Sum-rule bounds on the polarizability of Ar¹⁶⁺ (2³S)

Ar¹⁶⁺ has H = −½∇₁² − ½∇₂² − 18/r₁ − 18/r₂ + 1/r₁₂, in atomic units, in the continuum, with a fixed nucleus. ψ is its lowest ³S state, 2³S. With s = |⟨n|z₁ + z₂|ψ⟩|² for each state n at ω above ψ, bound α = 2Σs/ω through the sums m_k = Σsωᵏ, using Hylleraas trial functions φ: exponentials times polynomials in r₁, r₂ and r₁₂, integrated in interval arithmetic. Bounds are rounded outwards. Widths are taken from the printed bounds; other table entries, intermediate steps and diagnostics use unrounded values.

Temple's L and the gap G are rounded down. The table's values of τ and the margin after “within” are rounded up.

Dropping the repulsion lowers every level, so the second ³S level of Ar¹⁶⁺ is above the bare 1s3s energy, β = −162(1 + 1/9) = −180. The 286-term function has the energy U = −199.1649749697 and variance 2.37×10⁻⁶, so Temple gives L = U − 2.37×10⁻⁶/19.16 ≈ −199.164975094.

With R the sum of the two position vectors and P the total momentum, m₀ = ⟨R²⟩/3, m₁ = 1 and m₂ = ⟨P²⟩/3. φ = exp(−17.5r₁ − 5r₂) − (1 ↔ 2) has E ≈ −197.4748, so by Eckart its angle to the 2³S state has tan θ ≤ τ = √((E − L)/(β − E)) = √(1.6901/17.475) ≈ 0.3110. Expanding ⟨ψ|A|φ⟩ about either state shows that their means differ by at most τ(Δ + Δ_ψ), with Δ and Δ_ψ the standard deviations of A in φ and ψ. For A ≥ 0, Cauchy–Schwarz also gives Weinhold's ⟨A⟩ ≥ (a − τΔ)²/(a(1 + τ²)). The gap limits Δ_ψ: Aψ holds the excitation energy ½⟨|∇A|²⟩, so Δ_ψ² ≤ ⟨|∇A|²⟩/(2(β − U)). For A = R², φ's direct term is 159/1225 and its exchange term −0.01567, over a norm of 1 − 0.3305, so the mean is a ≈ 0.1705, with Δ = 0.1691. Here |∇A|² = 8A, so Δ_ψ² ≤ 0.2087X for the unknown X = ⟨A⟩. Then X ≤ 0.2231 + 0.1421√X, and X ≤ 0.3011. From below, ⟨A⟩ ≥ (0.1705 − 0.3110×0.1691)²/(0.1705×1.0967) ≈ 0.074.

Half of the kinetic energy T binds each electron by at most 324, so T ≤ 2(H + 648). The error δ = φ − ψ cos θ has ‖δ‖² = sin²θ and carries all of φ's excess energy, so ⟨δ|T|δ⟩ ≤ 2(1.69 + 0.0882×448.8) ≈ 82.6. For A ≥ 0, √⟨A⟩ obeys the triangle inequality. For A = P², φ has the mean a ≈ 408.4. A ≤ 4T, so cos θ √⟨A⟩ is within √(4×82.5) ≈ 18.2 of √a = 20.21, and ⟨A⟩ lies in [0, 1620].

Each row takes the same L, and all terms up to a total degree, with the exponents (18, 8.5) from degree 1 and (20, 11) from degree 6. The coefficients minimize E, but at degree 1 they are then rounded to two digits:
degree | terms | seconds | E − L | τ | ⟨R²⟩ in φ | in ψ | ⟨P²⟩ in φ | in ψ
0 | 1 | 0.70 (mostly shared set-up) | 1.69 | 0.311 | 0.1705 | [0.074, 0.302] | 408.4 | [0, 1620]
1 | 4 | 0.16 | 0.00421 | 0.0149 | 0.1494 | [0.1458, 0.1539] | 396.8 | [361, 434]
2 | 10 | 0.20 | 2.13×10⁻⁵ | 0.00106 | 0.1470 | [0.14671, 0.14728] | 398.7 | [396.1, 401.3]
3 | 20 | 0.23 | 3.99×10⁻⁶ | 0.000457 | 0.1470 | [0.14686, 0.14711] | 398.7 | [397.5, 399.9]
4 | 35 | 0.41 | 1.19×10⁻⁶ | 0.000250 | 0.14697 | [0.14691, 0.14705] | 398.69 | [398.0, 399.4]
6 | 84 | 2.1 | 2.60×10⁻⁷ | 0.000117 | 0.14697 | [0.146946, 0.147008] | 398.69 | [398.40, 398.98]
8 | 165 | 5.2 | 1.25×10⁻⁷ | 8.09×10⁻⁵ | 0.14697 | [0.146954, 0.146998] | 398.69 | [398.49, 398.89]
10 | 286 | 18 | 1.24×10⁻⁷ | 8.04×10⁻⁵ | 0.14697 | [0.146954, 0.146998] | 398.69 | [398.49, 398.89]

By the last row, m₀ lies in [0.048984, 0.049000] and m₂ ≤ 133.0. Cauchy–Schwarz gives Kirkwood's α ≥ 2m₀²/m₁ ≥ 0.004798. Temple's bound on 2³P, −198.5109, shows that every ω ≥ G = 0.6541, so α ≤ 2m₀/G ≤ 0.1499 (Unsöld). Better, summing s(ω − G)(ω − x)²/ω ≥ 0 gives α ≤ 2[m₂ − (G + 2x)m₁ + x(x + 2G)m₀]/(Gx²), which at x = 140 is 2[133.0 − 280.7 + 969.4]/12820 ≈ 0.1282.

The line to 2³P, enclosed with both states' largest functions, has s in [0.03016, 0.03044] at ω = 0.6541, and supplies [0.09222, 0.09306]. Removing it leaves m₀ in [0.01855, 0.01884], m₁ in [0.98009, 0.98027] and m₂ ≤ 133, all above the bare 1s3p level, at G = 19.16. The same two inequalities, on the unrounded values, then put α in [0.0929, 0.0947].

The result, [0.0929, 0.0947], is 1.9% of its middle wide, while m₀ is known to 0.033%. Solving the first-order equation in a basis of P functions gives 0.0939 (uncertified).